Sturmian bounds for BeHe₂H₂⁹⁺ as a piece of the simple cubic lattice

Nuclei 1–5, of charges 2, 1, 1, 2, 4, are fixed at (0,1,1), (1,0,1), (1,1,0), (1,1,1) and (1,1,2), in units of 0.6. An electron in ℝ³, at distances r₁, …, r₅ from them, has H = −½Δ − 2/r₁ − 1/r₂ − 1/r₃ − 2/r₄ − 4/r₅ in atomic units. We enclose its ground energy E.

Bounds are rounded outwards (lower ones down, upper ones up), and the ratios Mv/v up for E's lower bound and down for its upper one. Gaps and percentages of −E come from the printed bounds.

The point group is C₁, and no two sites are equivalent. The table gives the distances Rᵢⱼ, the potential of the other charges Zⱼ, and ⟨H⟩ (rounded up) in each nucleus's own 1s orbital. Distances, overlaps and matrices are shown rounded, but used unrounded.
site | to 1 | to 2 | to 3 | to 4 | to 5 | Σ Zⱼ/Rᵢⱼ | 1s energy
1 | 0 | 0.849 | 0.849 | 0.6 | 0.849 | 10.4 | −11.0
2 | 0.849 | 0 | 0.849 | 0.6 | 0.849 | 11.6 | −7.68
3 | 0.849 | 0.849 | 0 | 0.6 | 1.2 | 10.2 | −7.23
4 | 0.6 | 0.6 | 0.6 | 0 | 0.6 | 13.3 | −12.6
5 | 0.849 | 0.849 | 1.2 | 0.6 | 0 | 7.70 | −15.5
Site 5 gives E ≤ −15.5, and merging all 10 units of charge gives E ≥ −50.

In the inner product of −½Δ + k²/2, k/rᵢ = Σₙ Pᵢₙ/n, where Pᵢₙ projects on the n² Sturmians of shell n about site i (hydrogen orbitals, all with exponent k). So H ≥ −k²/2 exactly when K = Σ ZᵢPᵢₙ/n is at most k (Birman–Schwinger). Past shell N, replacing 1/n by 1/(N+1) raises K and gives a lower bound on E, while replacing it by 0 gives an upper bound. As Σₙ Pᵢₙ = 1, either leaves a finite matrix.

For N = 1, K ≤ 5 + ½Σ ZᵢPᵢ₁, and that sum's nonzero eigenvalues are those of Mᵢⱼ = S(Rᵢⱼ)Zⱼ, with the overlap S(R) = (1+kR)e^(−kR). For a positive v, the top one lies between the least and greatest (Mv)ᵢ/vᵢ (Collatz–Wielandt). At k = 7.1, S(0.6) = 0.074, S(0.849) = 0.017 and S(1.2) = 0.0019. Here are M and a v:
M | 1 | 2 | 3 | 4 | 5 | v | Mv/v
1 | 2 | 0.017 | 0.017 | 0.149 | 0.068 | 1 | 2.319
2 | 0.034 | 1 | 0.017 | 0.149 | 0.068 | 1 | 1.336
3 | 0.034 | 0.017 | 1 | 0.149 | 0.008 | 1 | 1.215
4 | 0.149 | 0.074 | 0.074 | 2 | 0.297 | 1 | 2.892
5 | 0.034 | 0.017 | 0.002 | 0.149 | 4 | 2 | 4.101
So K ≤ 5 + 4.101/2 ≤ 7.1, and E ≥ −25.205.
For the upper bound, K ≥ Σ ZᵢPᵢ₁. At k = 4.3, S(0.6) = 0.271, S(0.849) = 0.121 and S(1.2) = 0.035. Here are M and a v:
M | 1 | 2 | 3 | 4 | 5 | v | Mv/v
1 | 2 | 0.121 | 0.121 | 0.543 | 0.484 | 2 | 4.326
2 | 0.242 | 1 | 0.121 | 0.543 | 0.484 | 1 | 6.015
3 | 0.242 | 0.121 | 1 | 0.543 | 0.141 | 0 | –
4 | 0.543 | 0.271 | 0.271 | 2 | 1.085 | 3 | 4.622
5 | 0.242 | 0.121 | 0.035 | 0.543 | 4 | 6 | 4.372
So K reaches 4.326 ≥ 4.3, and E ≤ −9.245.

More shells, with k tuned, give these bounds in interval arithmetic.
N | functions | tail 10/(N+1) | lower | upper | gap/(−E) | time
1 | 5 | 5 | −24.6 | −9.6 | 91% | 20 ms
2 | 25 | 10/3 | −18.8 | −12.8 | 37% | 20 ms
3 | 70 | 5/2 | −17.3 | −15.1 | 13% | 20 ms
4 | 150 | 2 | −16.83 | −15.87 | 5.9% | 40 ms
6 | 455 | 10/7 | −16.59 | −16.25 | 2.1% | 0.1 s
8 | 1020 | 10/9 | −16.52 | −16.35 | 1.0% | 0.8 s
10 | 1925 | 10/11 | −16.491 | −16.396 | 0.58% | 3.6 s
From N = 6 to 10 the gap falls like N^−2.5. The upper bound passes site 5's −15.5 by N = 4. An uncertified Ritz calculation in 287 Gaussians gives −16.455.

A cut only misprices the weight beyond it. Here, uncertified, are the N = 10 trial state's weights ⟨Pᵢₙ⟩ in percent, the Gaussians' ⟨1/rᵢ⟩ = −∂E/∂Zᵢ, and the same derivative of the N = 2 lower bound.
site | n=1 | 2 | 3 | 4 | 5 | 6 | n>6 | ⟨1/rᵢ⟩ | at N=2
1 | 6.6 | 21.5 | 34.1 | 19.5 | 5.9 | 3.7 | 8.7 | 1.48 | 1.95
2 | 3.7 | 19.9 | 36.9 | 21.2 | 5.7 | 3.8 | 8.8 | 1.38 | 1.92
3 | 1.0 | 7.3 | 21.7 | 27.9 | 17.2 | 7.4 | 17.5 | 1.03 | 1.85
4 | 25.9 | 36.5 | 22.3 | 5.7 | 3.5 | 1.7 | 4.4 | 2.22 | 2.31
5 | 70.3 | 20.3 | 7.3 | 1.4 | 0.3 | 0.1 | 0.3 | 3.48 | 5.34
So ⟨−½Δ⟩ ≈ −16.45 + 2×1.48 + 1.38 + 1.03 + 2×2.22 + 4×3.48 ≈ 7.3. Cutting only some sites from 6 shells to 2 drops the lower bound from −16.59 to −17.14 for {1} (3.4% of −E), −17.04 for {3} (2.7%), −16.86 for {4} (1.6%), −16.85 for {2} (1.6%) and −16.64 for {5} (0.30%).

Taking one nucleus away, with the others fixed, releases its repulsion less the rise in E:
removed | N | new E | repulsion lost | net energy released
1 | 10 | [−13.751, −13.667] | [20.808, 20.809] | [17.98, 18.17]
2 | 10 | [−15.142, −15.052] | [11.582, 11.583] | [10.14, 10.33]
3 | 8 | [−15.50, −15.36] | [10.202, 10.203] | [9.07, 9.31]
4 | 8 | [−12.63, −12.43] | [26.666, 26.667] | [22.60, 22.91]
5 | 11 | [−8.4192, −8.4116] | [30.808, 30.809] | [22.72, 22.84]
These bounds don't decide whether losing 4 or 5 releases most.